Spectral gap of wires joined as a wheel with four spokes

The wires are AB, AD, BC, BE, CD, DE of length 2; AC, AE of length 3. The Hamiltonian is −d²/dx², with ψ continuous and outgoing slopes that add up to zero at each vertex, so λ₁ = 0. Bound the gap λ₂. Does deleting a wire raise it or lower it?

Bounds are rounded outwards (lower ones down, upper ones up). Percentages and ratios come from the printed bounds.

No single cut disconnects the graph, so rearrangement compares it with a ring of the same length 18: λ₂ ≥ π²/81 ≥ 0.121.

From above, take ψ linear on each wire, with A = 0, B = 0, C = 1, D = 0, E = −1.

wire | ℓ | ∫ψ′² | ∫ψ | ∫ψ²
AB | 2 | 0 | 0 | 0
AC | 3 | 1/3 | 3/2 | 1
AD | 2 | 0 | 0 | 0
AE | 3 | 1/3 | −3/2 | 1
BC | 2 | 1/2 | 1 | 2/3
BE | 2 | 1/2 | −1 | 2/3
CD | 2 | 1/2 | 1 | 2/3
DE | 2 | 1/2 | −1 | 2/3
all | 18 | 8/3 | 0 | 14/3

Its mean is zero, so λ₂ ≤ (8/3)/(14/3) = 4/7 ≤ 0.5715.

On all such functions, ∫ψ′² − 0.57∫ψ² has the diagonal (−0.2333, 0.36, 0.003333, 0.36, 0.003333) and the off-diagonals −0.69 for ℓ = 2 and −0.6183 for ℓ = 3. Of its pivots −0.233, 2.40, 1.10, 0.640, 0.0067, one is negative, so these functions' gap exceeds 0.57. The rest of a general ψ vanishes at the vertices, adds its energy without a cross term, and costs at least π²/9. By Cauchy–Schwarz, 1/λ₂ ≤ 1/0.57 + 9/π², so λ₂ ≥ 0.3750. Dividing the wires into equal elements, the same two arguments give:

length | nodes | lower | upper | width/upper | time
1 | 15 | 0.444 | 0.466 | 4.7% | 1 ms
1/2 | 33 | 0.4479 | 0.4532 | 1.2% | 2 ms
1/4 | 69 | 0.4486 | 0.4500 | 0.31% | 3 ms
1/8 | 141 | 0.44887 | 0.44919 | 0.071% | 10 ms

On a wire of length ℓ, a solution of energy k² is fixed by its end values, which allows an exact count. The number of levels below k² is Σ⌊kℓ/π⌋ plus the number of negative Gaussian pivots of the vertex matrix with diagonal Σ cot kℓ and off-diagonals −1/sin kℓ.

Here every kℓ is below π, so only the pivots count.

k | pivots, A to E | count
0.67002 | −0.470, 2.95, 1.94, 1.18, 2.5×10⁻⁶ | 1
0.67003 | −0.470, 2.95, 1.94, 1.18, −0.00016 | 2

The count alone gives 0.448926 ≤ λ₂ ≤ 0.448941, and its lower bound is 3.7 times the first one.

Deleting a wire removes both a connection and some length. The same count is repeated for each wire.

deleted | trial ψ at its vertices | new λ₂ ≥ | new λ₂ ≤ | change of midpoint
AC | 0, 1 | 0.44949 | 0.44950 | +0.13%
AE | 0, −1 | 0.44949 | 0.44950 | +0.13%
BC | 0, 1 | 0.32310 | 0.32311 | −28%
BE | 0, −1 | 0.32310 | 0.32311 | −28%
CD | 1, 0 | 0.32310 | 0.32311 | −28%
DE | 0, −1 | 0.32310 | 0.32311 | −28%
AB | 0, 0 | 0.42003 | 0.42004 | −6.4%
AD | 0, 0 | 0.42003 | 0.42004 | −6.4%

Among these, the largest rise is 0.13%, for AC or AE, and the largest fall is 28%, for BC, BE, CD or DE.